A donor in a square quantum well in a strong magnetic field

A unit charge sits at the origin, and the electron is kept to −0.25 < z < 0.25 by hard walls, with no image forces. In effective atomic units the nonrelativistic electron has H = ½(p + A)² − 100 − 1/r, with A = 100(−y, x, 0), so B = 200, and the lowest Landau level is at 0. In the 3D continuum, enclose E, the lowest level with L_z = −3.

Bounds, including those on constants and percentages, are rounded outwards (lower ones down, upper ones up), as are the least and greatest depths. Gaps and percentages come from the printed numbers.

Binding is measured from the empty well's lowest level, 2π² ≈ 19.73921.

The Landau level n costs 200n. Let Vₙ(z) be the attraction's element between levels 0 and n. A unit charge at the origin has V₀ = 10·[(15 − 18ζ² + 12ζ⁴ − 8ζ⁶)g + 30ζ − 16ζ³ + 8ζ⁵]/48, with ζ = 10·|z| and g = √π exp(ζ²) erfc ζ. That peaks at (5/16)√(100π) ≤ 5.54, where (Vₙ/V₀)² = 1/16, 9/640 and 5/1024 for n = 1, 2, 3, and falls as 1/|z| − 0.02/|z|³. On n ≥ 1, a computed matrix norm gives 1/r ≤ 0.43n√B, so the attraction and E use at most 0.43/√200 + 19.740/200 ≤ 0.13 of those levels' cost. Completing the square on them puts E between the lowest levels of the 1D wells V₀ and
  W = V₀ + Y/0.87,  Y = Σ Vₙχₙ over all n ≥ 1.
Freezing z gives χₙ = Vₙ/(200n), and Schur's test allows the smoothed χₙ = (200n + ½p_z²)⁻¹Vₙ, taken on the whole line. The table's Y is summed from unrounded Vₙ.
z | axial attraction | V₀ | V₁ | V₂ | frozen Y | smoothed Y
0 | ∞ | 5.54 | 1.38 | 0.66 | 0.011 | 0.0095
0.05 | 20.0 | 5.29 | 1.21 | 0.53 | 0.0082 | 0.0074
0.1 | 10.0 | 4.74 | 0.885 | 0.32 | 0.0042 | 0.0042
0.2 | 5.00 | 3.61 | 0.412 | 0.096 | 8.7e-4 | 9.8e-4

The nodes of u″ = −q²u, q² = 2(depth + ε), count the levels below ε. Take ε = 14.66 with the frozen W's greatest depth in each step, and ε = 14.88 with V₀'s least. Start from u′(0) = 0, by symmetry, and carry q and u′/u unrounded.
z | greatest | q | final u′/u | least | q | final u′/u
0 to 0.03 | 5.56 | 6.36 | −1.23 | 5.44 | 6.37 | −1.23
0.03 to 0.04 | 5.46 | 6.34 | −1.65 | 5.37 | 6.36 | −1.66
0.04 to 0.06 | 5.39 | 6.33 | −2.54 | 5.19 | 6.34 | −2.55
0.06 to 0.07 | 5.21 | 6.30 | −3.02 | 5.08 | 6.32 | −3.03
0.07 to 0.09 | 5.1 | 6.29 | −4.06 | 4.85 | 6.28 | −4.07
0.09 to 0.1 | 4.87 | 6.25 | −4.64 | 4.73 | 6.26 | −4.65
0.1 to 0.12 | 4.75 | 6.23 | −5.97 | 4.49 | 6.22 | −5.99
0.12 to 0.13 | 4.51 | 6.19 | −6.76 | 4.37 | 6.20 | −6.79
0.13 to 0.16 | 4.39 | 6.17 | −9.96 | 4.03 | 6.15 | −9.99
0.16 to 0.18 | 4.05 | 6.12 | −13.4 | 3.81 | 6.11 | −13.4
0.18 to 0.25 | 3.83 | 6.08 | −18000 | 3.16 | 6.01 | 27400 (after a node)
With 0 and 1 nodes in z > 0, 14.66 ≤ E ≤ 14.88.

With fine steps, and χ₁ to χ_N smoothed and used in the trial f(z)(|0⟩ + Σχₙ|n⟩):
N | lower | upper | gap/binding | seconds
0 | 14.7560 | 14.7638 | 0.16% | 0.1
1 | 14.7567 | 14.7587 | 0.040% | 0.1
3 | 14.7567 | 14.7581 | 0.028% | 0.1
10 | 14.7567 | 14.7580 | 0.026% | 0.1
40 | 14.7567 | 14.7580 | 0.026% | 0.1
Relative gaps use the electron's binding energy at the best upper bound, 4.98121. The adiabatic approximation, which keeps V₀ alone, has its level between 14.7637 and 14.7638. So the fine steps account for a gap of at most 0.0021%, and that approximation misses between 0.11% and 0.15% of the binding.

The adiabatic state has ⟨V₀⟩ ≈ 4.98 and √⟨z²⟩ ≈ 0.0900 (uncertified), and rms distance from the axis √(8/200) ≈ 0.200.

Varying the lower wall's z at fixed width:
lower wall's z | lower | upper
0 | 16.44432 | 16.44493
−0.0625 | 15.89233 | 15.89319
−0.125 | 15.3364 | 15.3376
−0.1875 | 14.9146 | 14.9159
−0.25 | 14.7567 | 14.7580